Eight spins with all-to-all anisotropic exchange: bounds from sums of squares

Eight spins ½ in a fully symmetric state have ferromagnetic couplings along x and antiferromagnetic ones along y, in a field (0, 0, 20). On the 9 states of S = 4, with [S_x, S_y] = iS_z,
H = −2 S_x² + 2 S_y² − 20 S_z.
Bound the lowest eigenvalue E.

Bounds are rounded outwards (lower ones down, upper ones up). Gaps and percentages come from the printed numbers, unless stated otherwise.

A coherent state along the unit vector n has ⟨S_x²⟩ = 14 n_x² + 2, so ⟨H⟩ = −28 n_x² + 28 n_y² − 80 n_z. At n = (0, 0, 1), E ≤ −80.00. At the unrounded minimum the curvatures of ⟨H⟩/S are 6.000 and 34.00, so harmonic fluctuations would lower its −80.000 by (√34.00 − √6.000)²/4, to −82.859 (uncertified). With m the projection on the unrounded best n, the states m = 3 and 2 lie 20.0 and 40.0 above m = 4, and |⟨4|H|2⟩| ≈ 10.6. Mixing m ≥ 2 gives E ≤ −82.627 and m ≥ 0 gives E ≤ −82.904.

Berezin–Lieb. H is an integral over coherent-state projectors, which resolve the identity, of a function found by S_x → 5 n_x and S_x² → 5·5.5 n_x² − 2.5. So E is at least that function's minimum on the sphere. The function is −55 n_x² + 55 n_y² − 100 n_z. Adding 55 (n² − 1) and completing squares, E ≥ −55 − 50²/55 ≥ −100.46.

Real squares. Adding 2.2 times the Casimir S_x² + S_y² + S_z² = 20 gives H + 44 = 0.2 S_x² + 4.2 S_y² + 2.2 S_z² − 20 S_z. Completing each square, E ≥ −44 − 10²/2.2 ≥ −89.46. Equality would need the sharp values S_x = 0, S_y = 0 and S_z ≈ 4.55, against ΔS_x ΔS_y ≥ |⟨S_z⟩|/2 ≈ 2.275.

Complex squares are positive too, and bring in the commutators:
A = 0.5 S_x + 1.5 iS_y, A†A = 0.25 S_x² + 2.25 S_y² − 0.75 S_z,
B = 2.5 S_z − 9.25, B†B = 6.25 S_z² − 46.25 S_z + 85.5625.
With 2.5 times the Casimir,
H + 50 = 0.5 S_x² + 4.5 S_y² + 2.5 S_z² − 20 S_z = A†A/0.5 + B†B/2.5 − 9.25²/2.5.
So E ≥ −50 − 9.25²/2.5 ≥ −84.23.

Diagonalization gives E ≤ −82.91560, which is about 2.92 below the best coherent state's −80.000. Gaps are shares of that 2.92. The ground state's unrounded moments give ⟨A†A/0.5⟩ ≈ 0.45 and ⟨B†B/2.5⟩ ≈ 0.86. The harmonic estimate is too high by 1.9%. The best sums of squares of polynomials of degree d in the spin give these bounds, beside the (uncertified) moments of their dual solutions. Each row has its own certificate, which isn't printed, so d = 1 can beat the rounded squares above.
d | operators | E ≥ | gap | ⟨S_x²⟩ | ⟨S_y²⟩ | ⟨S_z²⟩ | ⟨S_z⟩ | time
1 | 4 | −84.22451 | 45% | 5.60 | 0.61 | 13.78 | 3.71 | 20 ms
2 | 9 | −82.91577 | 0.0058% | 3.97 | 0.94 | 15.09 | 3.84 | 60 ms
exact | – | −82.91561 | – | 3.97 | 0.94 | 15.09 | 3.84 | –

For other spins, with the linear terms multiplied by S/4, the energy, that scale and each method's gap are below. The row S = 4 uses the figures above, and the others unrounded ones.
S | E ≤ | scale | Berezin–Lieb | real squares | d = 1 | d = 2
2 | −21.16 | 1.17 | 905% | 286% | 90% | ≤0.01%
4 | −82.91 | 2.92 | 601% | 224% | 45% | 0.0058%
8 | −326.66 | 6.66 | 500% | 192% | 23% | ≤0.01%
16 | −1294.43 | 14.4 | 454% | 173% | 12% | ≤0.01%